At which order in the interaction does each density-matrix bound fail? ZnH₃⁻, (6e, 7o)

The model geometry is planar D3h, with these bond lengths in Å: each Zn–H 1.67. H is the Coulomb Hamiltonian of 6 electrons in the 7 active orbitals of a ¹A₁ CASSCF/cc-pVDZ solution, with 14 inner orbitals (7 a₁, 1 a₂, 3 b₁, 3 b₂) kept full. The orbitals listed are the canonical Hartree–Fock orbitals of this H. This finite model is defined by its integrals in double precision, and its lower bounds say nothing about the continuum.

Orbitals (C2v labels; main atomic weights; outer means beyond the valence shells):
1 (a₁): σ(Zn–H); H 1s 54%, Zn 4s 45%
2 (a₁): σ(Zn–H1); H1 1s 57%, H2/H3 1s 29%
3 (b₂): σ(Zn–H2, Zn–H3); H2/H3 1s 85%, Zn 4p 14%
4 (a₁): σ*(Zn–H); Zn 4s 50%, H2/H3 1s 29%
5 (b₂): on Zn; Zn 4p 75%, H2/H3 1s 14%, non-valence 11%
6 (a₁): σ*(Zn–H1); Zn 4p 75%, H1 1s 10%, non-valence 11%
7 (b₁): outer H1 p

The determinant Φ with occupations |2220000⟩ lies at −1779.5299 hartree. E is H's lowest singlet eigenvalue, in millihartree (mEh) from there, and −E will be called the correlation energy. Now let F be Φ's Fock operator and H(λ) = F + λ(H − F), with integrals again in double precision. E(λ) is its lowest singlet eigenvalue minus ⟨Φ|H(λ)|Φ⟩. How do the lower bounds on E(λ)/λ² depend on λ?

Energy bounds are rounded outwards (lower ones down, upper ones up). The gaps and percentages that follow come from the printed numbers, and are rounded up where marked ≤.

⟨H⟩ is linear in the one- and two-electron density matrices (the moments), so its minimum under conditions that every state obeys is a lower bound, here certified in interval arithmetic. The minimizing moments are called the optimum. With annihilators a, occupations n = a†a and their total N, ⟨B†B⟩ ≥ 0 for any linear combination B of monomials aa (D), a†a† (Q) or a†a (G). For aaa (T1) or a†aa (T2), the three-electron terms cancel in ⟨B†B + BB†⟩ ≥ 0. The moments are spin-invariant, and obey the sum rules ⟨X(N − 6)⟩ = ⟨XS_z⟩ = 0 for X = 1 or a†a.

The orbital energies are −271, −154, −153, 640, 765, 770, 1125 mEh. As λ → 0, E/λ² tends to the MP2 energy. In it, moving electrons i,j → a,b gives −c(x² + y² − xy)/Δ, with the repulsion integrals x = (i,a|j,b) and y = (i,b|j,a), the rise Δ in orbital energies, and c = 1, 2 or 4 orderings of the indices. The largest terms are:
1,3 → 4,5: (1,4|3,5) = 40 and (1,5|3,4) = 41, so −4×(40² + 41² − 40×41)/1829 = −3.6
1,2 → 4,6: (1,4|2,6) = 39 and (1,6|2,4) = 40, so −4×(39² + 40² − 39×40)/1835 = −3.4
2,3 → 4,5: (2,4|3,5) = −34 and (2,5|3,4) = −34, so −4×(34² + 34² − 34×34)/1712 = −2.7
2,2 → 6,6: (2,6|2,6) = 66, so −66²/1848 = −2.4
3,3 → 5,5: (3,5|3,5) = 65, so −65²/1836 = −2.3
3,3 → 4,4: (3,4|3,4) = 59, so −59²/1586 = −2.2
2,2 → 4,4: (2,4|2,4) = 56, so −56²/1588 = −2.0
From unrounded integrals, all terms add up to −30.24 (uncertified).

Bounds on E/λ², from above by the numerically exact full-CI state Ψ, with each gap as a share of that correlation energy. Pauli caps each spin orbital at one electron, and – was not solved.
λ | weight of Φ | upper | D+Pauli | DQ | DG | DQG | DQG+T1 | DQG+T1+T2
1/32 | 0.99998 | −30.5678 | −28499 (93132%) | −66.1 (116%) | −31.946 (4.5%) | −31.366 (2.6%) | −30.7267 (0.52%) | –
1/16 | 0.99993 | −30.9066 | −14362 (46369%) | −66.1 (114%) | −32.302 (4.5%) | −31.714 (2.6%) | −31.0642 (0.51%) | –
1/8 | 0.9997 | −31.6069 | −7294 (22977%) | −66.2 (109%) | −33.038 (4.5%) | −32.434 (2.6%) | −31.7627 (0.49%) | −31.6070 (≤ 0.00032%)
1/4 | 0.9988 | −33.1057 | −3763 (11267%) | −66.4 (101%) | −34.618 (4.6%) | −33.979 (2.6%) | −33.2610 (0.47%) | −33.1059 (≤ 0.00061%)
1/2 | 0.9940 | −36.5641 | −2004 (5381%) | −67.2 (84%) | −38.275 (4.7%) | −37.556 (2.7%) | −36.7281 (0.45%) | −36.5651 (0.0027%)
1 | 0.962 | −46.0895 | −1143 (2380%) | −69.8 (51%) | −48.44 (5.1%) | −47.525 (3.1%) | −46.332 (0.53%) | −46.0967 (0.016%)
2 | 0.560 | −88.177 | −755 (756%) | −353 (300%) | −96.65 (9.6%) | −94.80 (7.5%) | −89.952 (2.0%) | −88.761 (0.66%)
−1/2 | 0.9970 | −25.7629 | −2189 (8397%) | −77.6 (201%) | −26.949 (4.6%) | −26.481 (2.8%) | −25.964 (0.78%) | −25.7636 (0.0027%)
−1 | 0.991 | −22.4455 | −1256 (5496%) | −112.4 (401%) | −23.539 (4.9%) | −23.161 (3.2%) | −22.704 (1.2%) | −22.4480 (0.011%)
seconds at λ = 1 | – | – | 0.1 | 0.1 | 0.2 | 0.3 | 0.5 | 2.1

If a gap in E goes as λᵖ, then doubling λ multiplies the gap in E/λ² by 2ᵖ⁻².
conditions | λ | p
D+Pauli | 1/32 to 1/16 | 2 + log₂(14331.0934/28468.4322) = 1.0
DQ | 1/32 to 1/16 | 2 + log₂(35.1934/35.5322) = 2.0
DG | 1/32 to 1/16 | 2 + log₂(1.3954/1.3782) = 2.0
DQG | 1/32 to 1/16 | 2 + log₂(0.8074/0.7982) = 2.0
DQG+T1 | 1/32 to 1/16 | 2 + log₂(0.1576/0.1589) = 2.0
To judge by these couplings: D+Pauli fails already at first order; DQ, DG, DQG and DQG+T1 get the second-order (MP2) term wrong; DQG+T1+T2 is too tight to measure.

An eigenvalue is the least value of a condition's mean square over B with coefficients of norm 1. These are uncertified, like the moments below (– if above −10⁻⁵).
λ | 1/8 | 1/4 | 1/2 | 1 | 2 | −1/2 | −1
G at the DQ optimum | −0.0013 | −0.0047 | −0.018 | −0.068 | −1.6 | −0.020 | −0.15
T1 at the DQG optimum | −0.00002 | −0.00009 | −0.00045 | −0.0036 | −0.074 | −0.00023 | −0.00087
T2 at the DQG optimum | −0.00003 | −0.00013 | −0.00068 | −0.0063 | −0.10 | −0.00034 | −0.0014

At λ = 1/4, the DQ optimum violates G, for example on orbitals 5 [on Zn] and 6 [σ*(Zn–H1)]. For B = a†₅↑a₆↑, B†B = (1−n₅↑)n₆↑ = n₆↑ − n₅↑n₆↑ has the mean 0.0003 in Ψ, but −0.0005 in that optimum.

At λ = 1/4, the DQG optimum violates T1, for example on orbitals 1 [σ(Zn–H)], 2 [σ(Zn–H1)], 4 [σ*(Zn–H)] and 6 [σ*(Zn–H1)]. Take B₁ = a₄↓a₂↑a₁↑ and B₂ = a₆↓a₂↑a₁↑ (braces are anticommutators).
rounded mean of | Ψ | DQG
{B₁†, B₁} = n₁↑n₂↑n₄↓ + (1−n₁↑)(1−n₂↑)(1−n₄↓) = 1 − n₁↑ − n₂↑ − n₄↓ + n₁↑n₂↑ + n₁↑n₄↓ + n₂↑n₄↓ | 0.000200 | 0.000172
{B₂†, B₂} = n₁↑n₂↑n₆↓ + (1−n₁↑)(1−n₂↑)(1−n₆↓) | 0.000055 | −0.000008
{B₁†, B₂} = [n₁↑n₂↑ − (1−n₁↑)(1−n₂↑)]a†₄↓a₆↓ = −(1 − n₁↑ − n₂↑)a†₄↓a₆↓ | −0.000101 | −0.000065
The last column's −0.000008 for B₂ is already impossible, and the cross term makes it worse. For B = B₁ + 2B₂, ⟨B†B + BB†⟩ = 0.000172 − 4×0.000008 − 4×0.000065 = −0.000120, against 0.000016 in Ψ.

At λ = 1/4, the DQG optimum violates T2, for example on orbitals 4 [σ*(Zn–H)], 5 [on Zn] and 6 [σ*(Zn–H1)]. Take B₁ = a†₄↓a₆↑a₅↑ and B₂ = a†₆↓a₅↑a₄↑.
rounded mean of | Ψ | DQG
{B₁†, B₁} = (1−n₄↓)n₅↑n₆↑ + n₄↓(1−n₅↑)(1−n₆↑) = n₄↓ − n₄↓n₅↑ − n₄↓n₆↑ + n₅↑n₆↑ | 0.000248 | 0.000278
{B₂†, B₂} = n₄↑n₅↑(1−n₆↓) + (1−n₄↑)(1−n₅↑)n₆↓ | 0.000149 | 0.000096
{B₁†, B₂} = [n₅↑ + (1−n₅↑)]a†₆↑a†₆↓a₄↓a₄↑ = a†₆↑a†₆↓a₄↓a₄↑ | 0.000160 | 0.000184
In the last column the cross term's size exceeds the Cauchy–Schwarz limit √(0.000278×0.000096) = 0.000163. For B = B₁ − 2B₂, ⟨B†B + BB†⟩ = 0.000278 + 4×0.000096 − 4×0.000184 = −0.000074, against 0.000204 in Ψ.

At λ = 2, the DQ optimum violates G, for example on orbitals 3 [σ(Zn–H2, Zn–H3)], 5 [on Zn] and 7 [outer H1 p]. Take B₁ = a†₅↑a₇↓ and B₂ = a†₃↑a₇↓.
rounded mean of | Ψ | DQ
B₁†B₁ = (1−n₅↑)n₇↓ = n₇↓ − n₅↑n₇↓ | 0.012 | 0.137
B₂†B₂ = (1−n₃↑)n₇↓ = n₇↓ − n₃↑n₇↓ | 0.003 | −0.045
B₁†B₂ = −n₇↓a†₃↑a₅↑ | 0.001 | 0.241
The last column's −0.045 for B₂ is already impossible, and the cross term makes it worse. For B = B₁ − B₂, ⟨B†B⟩ = 0.137 − 0.045 − 2×0.241 = −0.390, against 0.013 in Ψ.

At λ = −1, the DG optimum violates Q, for example on orbitals 1 [σ(Zn–H)], 2 [σ(Zn–H1)], 3 [σ(Zn–H2, Zn–H3)], 4 [σ*(Zn–H)], 5 [on Zn] and 6 [σ*(Zn–H1)]. Take B₁ = a†₂↑a†₂↓, B₂ = a†₂↑a†₆↓, B₃ = a†₃↑a†₅↓ and B₄ = a†₁↑a†₄↓.
rounded mean of | Ψ | DG
B₁†B₁ = (1−n₂↑)(1−n₂↓) = 1 − n₂↑ − n₂↓ + n₂↑n₂↓ | 0.00239 | 0.00258
B₂†B₂ = (1−n₂↑)(1−n₆↓) = 1 − n₂↑ − n₆↓ + n₂↑n₆↓ | 0.00234 | 0.00171
B₃†B₃ = (1−n₃↑)(1−n₅↓) = 1 − n₃↑ − n₅↓ + n₃↑n₅↓ | 0.00183 | 0.00134
B₄†B₄ = (1−n₁↑)(1−n₄↓) = 1 − n₁↑ − n₄↓ + n₁↑n₄↓ | 0.00129 | 0.00083
B₁†B₂ = −(1 − n₂↑)a†₆↓a₂↓ | 0.00005 | 0.00040
B₁†B₃ = a₂↓a₂↑a†₃↑a†₅↓ = a†₃↑a†₅↓a₂↓a₂↑ | 0.00002 | 0.00094
B₁†B₄ = a₂↓a₂↑a†₁↑a†₄↓ = a†₁↑a†₄↓a₂↓a₂↑ | −0.00001 | 0.00036
B₂†B₃ = a₆↓a₂↑a†₃↑a†₅↓ = a†₃↑a†₅↓a₆↓a₂↑ | −0.00037 | −0.00009
B₂†B₄ = a₆↓a₂↑a†₁↑a†₄↓ = a†₁↑a†₄↓a₆↓a₂↑ | −0.00081 | −0.00062
B₃†B₄ = a₅↓a₃↑a†₁↑a†₄↓ = a†₁↑a†₄↓a₅↓a₃↑ | −0.00082 | −0.00062
For B = B₁ − B₂ − 2B₃ − 2B₄, the last column gives ⟨B†B⟩ = 0.00258 + 0.00171 + 4×0.00134 + 4×0.00083 − 2×0.00040 − 4×0.00094 − 4×0.00036 − 4×0.00009 − 4×0.00062 − 8×0.00062 = −0.00083, against 0.00579 in Ψ.

The DQ gap is 10 times the DG gap with repulsion (λ = 1), and 82 times it with attraction (λ = −1).